Extended Bose–Hubbard model on the lattice of corner-sharing octahedra at fixed chemical potential: moment bootstrap

Each site of the infinite lattice of corner-sharing octahedra (the anion sites of a cubic perovskite) holds any number of bosons, n = b†b. A site has 8 neighbours.
H = −Σ_⟨ij⟩ (b_i†b_j + h.c.) + 0.2 Σ_⟨ij⟩ n_i n_j + 3 Σ n_i(n_i − 1) − (3/2) Σ n_i.
Bound e, the lowest energy per site over all particle numbers.

Bounds and proved ranges are rounded outwards (lower ends down, upper ends up). Gaps come from the rounded bounds.

For a first lower bound, dropping (b_i − b_j)†(b_i − b_j) ≥ 0 and n_i n_j ≥ 0 from every bond leaves 3n(n − 1) − (19/2)n on each site. For n = 0, 1, 2, … this convex function starts 0, −19/2, −13, −21/2, −2, so e ≥ −13.

Trial states give the upper bounds −6.972 from a mean-field product with ⟨n⟩ = 1.42 and |⟨b⟩| = 1.16; −7.001 from a product of clusters of 4 sites.

The bootstrap works with the moments of a large periodic lattice's ground state, which stays a ground state when averaged over the space group, complex conjugation and the global phase. Let 1 be a neighbour of site 0, and average over the choices. Then
e = −(3/2)⟨n⟩ + 3⟨b†²b²⟩ − 8⟨b₀†b₁⟩ + 0.8⟨n₀n₁⟩.
Minimizing this under constraints that the ground state obeys gives a lower bound. For any operators O, the matrix ⟨O†O′⟩ is positive (positivity), and ⟨[H, O]⟩ = 0 (stationarity). As no O can lower the energy, the matrix G(O, O′) = ½⟨O†[H, O′] + O′†[H, O]⟩ is positive too (stability). For example,
G(b, b) = (3/2)⟨n⟩ − 6⟨b†²b²⟩ + 8⟨b₀†b₁⟩ − 1.6⟨n₀n₁⟩
G(b†, b†) = −3/2 + 12.1⟨n⟩ + 6⟨b†²b²⟩ − 8⟨b₀†b₁⟩ + 1.6⟨n₀n₁⟩
G(n, n) = 8⟨b₀†b₁⟩
G(b², b²) = −3⟨b†²b²⟩ − 12⟨b†³b³⟩ + 16⟨b₀†²b₀b₁⟩ − 3.2⟨b₀†²b₁†b₀²b₁⟩
G(b†b², b†b²) = −(9/2)⟨b†²b²⟩ − (33/2)⟨b†³b³⟩ − 6⟨b†⁴b⁴⟩ + 16⟨b₀†²b₀b₁⟩ − 1.6⟨b₀†²b₁†b₀²b₁⟩ + 8⟨b₀†³b₀²b₁⟩ − 1.6⟨b₀†³b₁†b₀³b₁⟩
G(b†², b†²) = 6 + 90.4⟨n⟩ + 75⟨b†²b²⟩ + 12⟨b†³b³⟩ − 32⟨b₀†b₁⟩ + 12.8⟨n₀n₁⟩ − 16⟨b₀†²b₀b₁⟩ + 3.2⟨b₀†²b₁†b₀²b₁⟩
G(b, b†b²) = −(9/2)⟨b†²b²⟩ − 6⟨b†³b³⟩ + 8⟨b₀†²b₀b₁⟩ − 1.6⟨b₀†²b₁†b₀²b₁⟩

The first rung is positivity for the operators 1, b₀², b₀³, and b, b† and n on site 0 and its 8 neighbours. Later rungs add stationarity and stability, which grow with the moments in use, and these groups of operators with their adjoints (not counting any that the first rung has):
hops (16 operators): b_i†b_j, n_j on bonds at site 0
cubics (82 operators): b_i, n_i b_i, n_i b_j, b_i†b_j² on the hops' bonds
pairs (33 operators): b_i², b_i b_j there
quartics (49 operators): b_i†²b_i², b_i†²b_i b_j, n_i n_j there
integers: ⟨O†(n₀ − m)(n₀ − m − 1)O′⟩ is positive, for m = 0…3 and O of degree 2 or less
Each dual certificate is checked in interval arithmetic. Its residual is controlled by a priori bounds ⟨b†ᵏbᵏ⟩ ≤ 2.6, 4.1, 7.0, 14, … for k = 1, 2, …, which follow from G(bᵏ, bᵏ) ≥ 0.

Each row keeps the earlier constraints. Where there was a choice, the first column shows the gap that each candidate would leave, and the best was taken. Gaps to −7.001 are relative to the size of the best trial state's hopping energy, which is 10.7.
gap if added | added | moments | largest matrix | e ≥ | gap | seconds (other candidates excluded)
– | first rung | 13 | 10 | −10.280 | 31% | 0.04
– | stationarity and stability | 47 | 10 | −10.280 | 31% | 0.04
hops 5.4%, cubics 8.7%, pairs 31%, quartics 28%, integers 26% | hops | 185 | 26 | −7.584 | 5.4% | 0.2
cubics 3.5%, pairs 4.1%, quartics 3.3%, integers 5.4% | quartics | 457 | 75 | −7.354 | 3.3% | 1
cubics 3.0%, pairs 3.3%, integers 3.2% | cubics | 1506 | 75 | −7.317 | 3.0% | 13
pairs 3.0%, integers 3.0% | pairs | 1509 | 75 | −7.317 | 3.0% | 13
– | integers | 1509 | 75 | −7.316 | 2.9% | 15
The last rung has 41 stationarity equations. Its gap is 4.2% without stability, 3.9% without hops, 3.2% without quartics, 3.2% without cubics, 3.0% without stationarity, 3.0% without pairs and 3.0% without integers.

Some optimal moments of the first and last rungs follow. They are uncertified, and quantities at an optimum use their unrounded values. Extremizing a moment on the last rung, with the energy held below the best trial state's, proves a range for it. A dash marks a first-rung moment that isn't in e, or a range that wasn't calculated.
moment | first rung | last rung | proved range
⟨n⟩ | 1.64 | 1.45 | 1.32 to 1.51
⟨b†²b²⟩ | 1.06 | 1.42 | 1.15 to 1.56
⟨b₀†b₁⟩ | 1.64 | 1.37 | 1.23 to 1.43
⟨n₀n₁⟩ | 2.705 | 1.996 | –
⟨b†³b³⟩ | – | 0.914 | –
At the last optimum, G(b, b†b²)² ≤ G(b, b) G(b†b², b†b²) reads 1.88² ≤ 1.47 × 7.27. The density is strictly between 1 and 2, which excludes a Mott insulator of integer filling. In all, −7.316 ≤ e ≤ −7.001. Fitted to the last rung's moments, the operator A ≈ b₀ + 0.32n₀b₀ − 0.12 Σ_j b_j + 0.0034n₀ Σ_j b_j − 0.048 Σ_j n_j b_j has ⟨A†A⟩ = 8.5×10⁻⁶ before rounding, against 1.4 for its first term alone, so its square is a nearly tight constraint.

With stationarity, stability, hops, quartics and cubics added, at other chemical potentials:
coefficient of Σ n | e ≥ | trial state's e | ⟨n⟩
3/2 | −3.61 | −3.35 | 0.89 to 1.09
0 | −5.31 | −5.01 | 1.11 to 1.30
−3 | −9.65 | −9.29 | 1.53 to 1.72
−9/2 | −12.28 | −11.90 | 1.74 to 1.92